Partition function of an Ising spin glass on a 3×5 cylinder

Spins σ = ±1 on sites a to o have H = −ΣJσσ′ over 27 bonds.
J = 1: ab, ak, bc, bg, cm, dn, ej, gh, hi, hm, ij, jo, kl, lm, mn, no
J = −1: af, bl, cd, ch, de, di, eo, fg, fk, gl, in
Bound ln Z at kT = 1.

Bounds are rounded outwards (lower ones down, upper ones up), and the gaps between them come from the printed numbers.

As a trial state, keep only the tree af, ak, bg, bl, cd, ch, de, dn, eo, fg, ij, in, lm, mn. Correlations multiply along it, with t = tanh(1) = 0.7616, so the other bonds' J⟨σσ⟩ are: ab via fg, t³; bc via lmnd, t⁵; cm via dn, −t³; di via n, t²; ej via dni, t⁴; fk via a, t²; gh via blmndc, −t⁷; gl via b, t²; hi via cdn, −t⁴; hm via cdn, t⁴; jo via inde, −t⁵; kl via afgb, −t⁵; no via de, t³. Gibbs–Bogoliubov adds (3t² + t³ + t⁴ − t⁵ − t⁷)/T to 15 ln 2 + 14 ln cosh(1), so ln Z ≥ 18.583. Retuning the tree's correlations gives 19.364, with cd moving most, to −0.30.

If a random tree contains each bond with probability ρ, then H is the mean of tree models with couplings J/ρ, and convexity bounds ln Z from above. With the two trees
ab, af, bc, bl, cd, de, di, fk, gl, hm, ij, in, jo, lm
ab, ak, bg, ch, cm, dn, ej, eo, fg, gh, hi, kl, mn, no
equally likely, ln Z ≤ 15 ln 2 + ln cosh(1) + 13 ln cosh(2) ≤ 28.057. Over all 910,803 spanning trees, ρ is the effective resistance: 38/87 on ch, cm, hm; about 0.44 on bg, bl, di, dn, gl, in; about 0.53 on af, ak, ej, eo, fk, jo; 311/551 on bc, cd, gh, hi, lm, mn; 321/551 on ab, de, fg, ij, kl, no. The unrounded values give 28.013.

Any n sites can hold Σρ ≤ n − 1, and within that limit the best ρ evens out |J|/ρ. The densest part is the whole graph, with Σ|J| = 27 for 14 tree bonds. So ln Z ≤ 15 ln 2 + 14 ln cosh(27/14) ≤ 27.986, whatever the signs.

Splitting Z by the relative signs of some spins merges them into one, which feels the sum of their fields. Each line bounds one branch's ln Z with its own best ρ, after any constant ΣJσσ′/T among the merged spins.
c = h: field b − d + g + i + 2m; −1 + 14 ln 2 + 13 ln cosh(2) ≤ 25.9291
c = −h: field b − d − g − i; 1 + 14 ln 2 + 13 ln cosh(24/13) ≤ 26.0131
c = h = l: field −d + i + k + 3m; −1 + 13 ln 2 + ln cosh(3) + 6 ln cosh(2) + 4 ln cosh(3/2) + ln cosh(1) ≤ 22.12580
c = h = −l: field 2b − d + 2g + i − k + m; −1 + 13 ln 2 + 2 ln cosh(5/2) + 3 ln cosh(2) + 7 ln cosh(13/7) ≤ 23.92960
c = −h = l: field −d − 2g − i + k + m; 1 + 13 ln 2 + ln cosh(2) + 7 ln cosh(13/7) + 4 ln cosh(7/4) ≤ 23.99887
c = −h = −l: field 2b − d − i − k − m; 1 + 13 ln 2 + ln cosh(2) + 7 ln cosh(13/7) + 4 ln cosh(7/4) ≤ 23.99887
c = h = l = n: field k + 4m + o; −1 + 12 ln 2 + ln cosh(4) + 8 ln cosh(3/2) + 2 ln cosh(1) ≤ 18.337
c = h = l = −n: field −2d + 2i + k + 2m − o; −1 + 12 ln 2 + 2 ln cosh(5/2) + 4 ln cosh(2) + 4 ln cosh(3/2) + ln cosh(1) ≤ 20.101
c = h = −l = n: field 2b + 2g − k + 2m + o; −1 + 12 ln 2 + 2 ln cosh(5/2) + 4 ln cosh(2) + 4 ln cosh(3/2) + ln cosh(1) ≤ 20.101
c = h = −l = −n: field 2b − 2d + 2g + 2i − k − o; −1 + 12 ln 2 + 4 ln cosh(5/2) + 6 ln cosh(2) ≤ 22.523
c = −h = l = n: field −2g − 2i + k + 2m + o; 1 + 12 ln 2 + 3 ln cosh(2) + 8 ln cosh(7/4) ≤ 21.986
c = −h = l = −n: field −2d − 2g + k − o; 1 + 12 ln 2 + 2 ln cosh(2) + 8 ln cosh(7/4) ≤ 20.661
c = −h = −l = n: field 2b − 2i − k + o; 1 + 12 ln 2 + 2 ln cosh(2) + 8 ln cosh(7/4) ≤ 20.661
c = −h = −l = −n: field 2b − 2d − k − 2m − o; 1 + 12 ln 2 + 3 ln cosh(2) + 8 ln cosh(7/4) ≤ 21.986
The table sums Z over these branches and those of further splits, giving each its own retuned tree for the lower bound. The spins are picked greedily for the upper bound, in an untimed search. Gaps are relative to ln Z − 15 ln 2, which by enumeration is 9.804.
spins merged | ln Z ≥ | ln Z ≤ | gap | time
ch | 19.751 | 26.666 | 71% | 0.1 s
chl | 19.968 | 25.126 | 53% | 0.2 s
chln | 20.061 | 23.506 | 35% | 0.4 s
chlna | 20.091 | 22.855 | 28% | 0.8 s
chlnag | 20.132 | 21.944 | 18% | 1 s
chlnagj | 20.188 | 21.275 | 11% | 2 s
chlnagjo | 20.196 | 20.372 | 1.8% | 3 s

Of five rings of 3 bonds, chm and ejo are frustrated; of twelve rings of 4 bonds, 9 are frustrated. Enumeration gives the levels −17 (×10), −15 (×64), −13 (×216), −11 (×570), … and ln Z = 20.201. Bethe's choice ρ = 1 gives 22.109, which the bounds already show to be too high. At other temperatures, without branching, ln Z is bounded as follows.
T | tree ≥ | exact | reweighted ≤
4 | 10.89 | 11.22 | 11.97
2 | 12.73 | 13.46 | 16.10
1/2 | 35.55 | 36.42 | 54.70
1/4 | 69.38 | 70.30 | 108.70